Bose–Bose mixture on the anisotropic triangular lattice at filling 1/4 + 1/4

Each site of the infinite anisotropic triangular lattice (parallel chains, joined by zigzag bonds) holds any number of bosons a and b, with n = n_a + n_b. A site has 2 chain bonds and 4 zigzag bonds.
H = −Σ_chain K_ij − 3 Σ_zigzag K_ij + Σ u_i, with K_ij = a_i†a_j + b_i†b_j + h.c. and u = 50n_a(n_a − 1) + 100n_b(n_b − 1) + 25n_a n_b.
Bound e, the lowest energy per site at mean density ⟨n_a⟩ = 1/4 and ⟨n_b⟩ = 1/4.

Bounds and percentage ranges are rounded outwards (lower ends down, upper ends up), and the tail's coefficients down. Gaps and other percentages come from the printed numbers.

Anderson's bound writes H as a sum of overlapping cluster Hamiltonians h, each at least its lowest level. A chemical potential handles the density: replacing u by v = u + 4.2n shifts e by 2.1. Each h conserves N = Σ n, so small N can be diagonalized (levels at or near the minimum are rounded down, to certified floors). For the tail of large N, h is bounded by a sum of one-site floors, since ±K_ij ≤ n_i + n_j, and minimizing over the composition gives u ≥ (155/4)n² − 50n_a − 100n_b. Of the coefficients of n_a and n_b, the lower is used for n.
A chain bond has h = −K₁₂ + (1/14)(v₁ + v₂). On |a, b⟩, |ab, 0⟩ (symmetrized) it is [0.6, −2; −2, 167/70]. For N = 0…5 the lowest levels, with their (N_a, N_b), are 0, −0.7001 (1, 0), −0.697 (1, 1), 1.142 (2, 1), 3.974 (2, 2), 11.54 (3, 2). For whole n the floor is (155/56)n² − (549/70)n ≥ 8n − 22.618 on each end, so h ≥ 8N − 45.236, which is at least 2.764 from N = 6 on.
A zigzag bond has 3 times the h of a chain bond.
So e ≥ −2.1 − 0.7001 + 2 × (−2.1003) ≥ −7.001.

Trial states bound e from above. The best Gutzwiller product of one-site states that was found has probabilities P(0), P(1), … ≈ 0.524, 0.453, 0.023, <0.001, … with |⟨a⟩| = 0.44 and |⟨b⟩| = 0.43. From its unrounded amplitudes, on-site energy 0.7629 and hopping −5.2907 give e ≤ −4.527. Products of clusters of 2 sites, holding 1/4 of the zigzag bonds, give −4.573. Those of 3 sites, holding 1/3 of the chain bonds and 1/3 of the zigzag bonds, give −4.597.

In the table, a cluster's bonds first have equal weights within a class, each with its share of its ends. Then each u, n_a, n_b and bond gets its own weight. The chemical potential is optimized for every entry. Sectors up to the listed N are certified one by one, on symmetric states, which hold the lowest level by Perron–Frobenius. Gaps from the reweighted bounds to −4.597 are relative to T = 5.34, the size of the hopping energy in the cluster product.
clusters | sites | N ≤ | states in the largest sector | e ≥ (equal) | e ≥ (reweighted) | gap | seconds
bonds | 2, 2 | 18 | 50 | −7.001 | −7.001 | 45% | 2
pairs of adjacent bonds of one class | 3, 3 | 10 | 225 | −6.092 | −6.090 | 28% | 2
triangles | 3 | 10 | 225 | −6.064 | −6.063 | 27% | 0.8
two triangles on one bond | 4, 4 | 12 | 3536 | −6.027 | −6.016 | 27% | 13

For the two triangles on one bond, leaving the weights of n, of u or of the bonds unoptimized gives −6.018, −6.023 or −6.025. With all weights free, also making equivalent sites agree on every P(n) up to n = 4 adds nothing visible. Thus −6.016 ≤ e ≤ −4.597, and the Gutzwiller bound is too high by 1.3% to 28% of T.

With the hopping scaled by s, using reweighted triangles:
s | e ≥ | Gutzwiller e ≤
1/4 | −1.321 | −0.948
1/2 | −2.820 | −2.036
3/4 | −4.415 | −3.239
5/4 | −7.742 | −5.878
3/2 | −9.439 | −7.276
2 | −12.868 | −10.174
As e is concave in s, the true hopping energy at s = 1 is at least (−12.868 + 4.597)/1 = −8.271 and at most (−4.597 + 1.321)/0.75 = −4.368.